Temple's bound for He₂H₆⁹⁺ as an uneven chain

Nuclei 1–8, of charges 1, 1, 2, 1, 1, 2, 1, 1, are fixed on the z axis at 0, 0.75, 1.25, 1.75, 2.25, 2.75, 3.25 and 4. An electron in ℝ³, at distances r₁, …, r₈ from them, has H = −½Δ − 1/r₁ − 1/r₂ − 2/r₃ − 1/r₄ − 1/r₅ − 2/r₆ − 1/r₇ − 1/r₈ in atomic units. We enclose its ground energy E from a trial function's mean ⟨H⟩ and variance σ².

Bounds are rounded outwards (lower ones down, upper ones up), and gaps come from the printed numbers. Each basis's ⟨H⟩ and Eckart's numerator are rounded up, and ρ and Eckart's denominator down.

The point group D∞h makes the sites within {1,8}, {2,7}, {3,6} and {4,5} equivalent. The distances, which the sums use unrounded, are
site | to 1 | to 2 | to 3 | to 4 | to 5 | to 6 | to 7 | to 8 | others' charge/distance, summed | ⟨H⟩ in its 1s orbital
1 | 0 | 0.75 | 1.25 | 1.75 | 2.25 | 2.75 | 3.25 | 4 | 5.23 | −4.84
2 | 0.75 | 0 | 0.5 | 1 | 1.5 | 2 | 2.5 | 3.25 | 8.71 | −6.06
3 | 1.25 | 0.5 | 0 | 0.5 | 1 | 1.5 | 2 | 2.75 | 8.00 | −8.83
4 | 1.75 | 1 | 0.5 | 0 | 0.5 | 1 | 1.5 | 2.25 | 10.7 | −6.91

The ground state has no node, so the group leaves it unchanged, and all trial functions below are invariant too. If ρ is at most the next level of that symmetry, then ⟨(H−E)(H−ρ)⟩ ≥ 0, so E ≥ ⟨H⟩ − σ²/(ρ − ⟨H⟩) once ⟨H⟩ < ρ. Birman–Schwinger with N Sturmian shells on each of the 8 sites and a bounded tail certifies these floors under the first three such levels:
N | lowest | second | third | time
2 | −12.7 | −9.75 | −8.53 | 50 ms
4 | −10.4 | −7.15 | −5.38 | 40 ms
6 | −10.1 | −6.64 | −4.76 | 60 ms
8 | −9.96 | −6.51 | −4.64 | 80 ms
12 | −9.93 | −6.47 | −4.59 | 0.2 s
20 | −9.912 | −6.457 | −4.569 | 2.4 s
So take ρ = −6.46.

As a first trial function u, add up
−e^(−0.8rᵢ²) + 2e^(−6rᵢ²) for i = 2,7;
3e^(−0.8rᵢ²) + 10e^(−6rᵢ²) for i = 3,6;
e^(−0.8rᵢ²) + 8e^(−6rᵢ²) for i = 4,5.
With T = −½Δ and V = T − H, normalized u has ⟨T⟩ = 2.94, ⟨V⟩ = 12.65, ‖Tu‖² = 26.238, 2⟨Tu,Vu⟩ = 106.003 and ⟨V²⟩ = 183.085. So ⟨H⟩ is in [−9.72, −9.71] and σ² = ‖Hu‖² − ⟨H⟩² ≈ 26.238 − 106.003 + 183.085 − 94.435, from unrounded integrals, is at most 8.89, which gives E ≥ −9.72 − 8.89/3.25 ≥ −12.5.

Now give each site Gaussians with exponents 0.15×2.5ʲ, j = 0–31 for s, 1–10 for p, 1–6 for d and 2–4 for f, and keep their combinations of that symmetry; the interval integrals take 26 s. Temple uses the Ritz vector, and Lehmann's bound is Temple's maximized over the basis, which grows in j or in angular momentum, whichever gives the smaller σ². The split is the percentage of σ² within 0.05 of a site, from 0.05 to 0.5, and beyond 0.5 (uncertified).
basis | size | ⟨H⟩ | σ² ≤ | split | Temple | Lehmann | its gap/(−E)
s, j≤3 | 16 | −9.689 | 8.47 | 39/52/9 | −12.32 | −11.68 | 20%
s, j≤6 | 28 | −9.903 | 3.99 | 87/13/<1 | −11.07 | −10.73 | 8.3%
s, j≤10 | 44 | −9.907 | 0.798 | 92/8/<1 | −10.14 | −10.12 | 2.1%
s, j≤15 | 64 | −9.9078 | 0.141 | 56/43/1 | −9.949 | −9.945 | 0.38%
s, j≤20 | 84 | −9.9078 | 0.0755 | 17/80/3 | −9.930 | −9.924 | 0.16%
sp, j≤20 | 124 | −9.90897 | 0.0233 | 43/55/2 | −9.9158 | −9.9142 | 0.053%
spd, j≤20 | 148 | −9.90911 | 0.00778 | 99/1/<1 | −9.9114 | −9.9113 | 0.022%
spd, j≤25 | 168 | −9.909114 | 0.000877 | 90/6/4 | −9.90937 | −9.90936 | 0.0025%
spd, j≤31 | 192 | −9.9091146 | 0.000155 | 41/35/24 | −9.909160 | −9.909154 | 0.00040%
spdf, j≤31 | 204 | −9.9091147 | 0.000149 | 41/35/24 | −9.909158 | −9.909153 | 0.00039%
In the last row Temple's bound is 0.000149/3.45 ≈ 4.3×10⁻⁵ under ⟨H⟩, and beats the Sturmian floor −9.912.

Raising the top exponent from 1.4×10⁷ to 1.3×10⁹ divides σ² by 8.9 and lifts Temple's bound by 0.0020, while the unrounded ⟨H⟩ moves by less than 10⁻⁹. A missing cusp costs variance in proportion to (charge × ψ)² at the site. The best ψ has |ψ| = 0.049 at {1,8}, |ψ| = 0.44 at {2,7}, |ψ| = 1.3 at {3,6} and |ψ| = 1.1 at {4,5}, which, counting every site, predicts shares of <1%, 2%, 83% and 15%; within 0.05 of the sites, the row spd, j≤20 has <1%, 2%, 82% and 15%.

Leaving out some of the 204 functions moves the two unrounded bounds as follows:
left out | ⟨H⟩ rises by | Lehmann falls by
j>10 | 1.9×10⁻⁵ | 0.16
exponents up to 0.375 | 6.8×10⁻⁶ | 3.0×10⁻⁵
p | 0.00011 | 0.0022
d | 0.00011 | 0.0026
f | 4.2×10⁻⁸ | 3.3×10⁻⁷
those on {1,8} | 3.8×10⁻⁵ | 0.00010
those on {2,7} | 0.0012 | 0.0022
those on {3,6} | 0.034 | 0.13
those on {4,5} | 0.011 | 0.018

With ρ = −9.75 from N = 2, Temple's last gap would be 0.00094 in place of 4.3×10⁻⁵. Ignoring symmetry, ρ couldn't exceed the first excited level, about −8.76 (uncertified), which would widen the gap at least 3.0-fold. Lehmann's method with two levels under ρ = −4.57 gives E ≥ −9.909140. Its floor for the second level of this symmetry, with the second Ritz value, puts that level in [−6.454142, −6.454081], which is [3.454972, 3.455059] above E. By Eckart's inequality, at most (⟨H⟩ − E)/(ρ − E) ≤ 2.6×10⁻⁵/3.44 ≤ 7.6×10⁻⁶ of the last Ritz vector's squared norm lies outside the true state. Altogether −9.90914 ≤ E ≤ −9.9091147.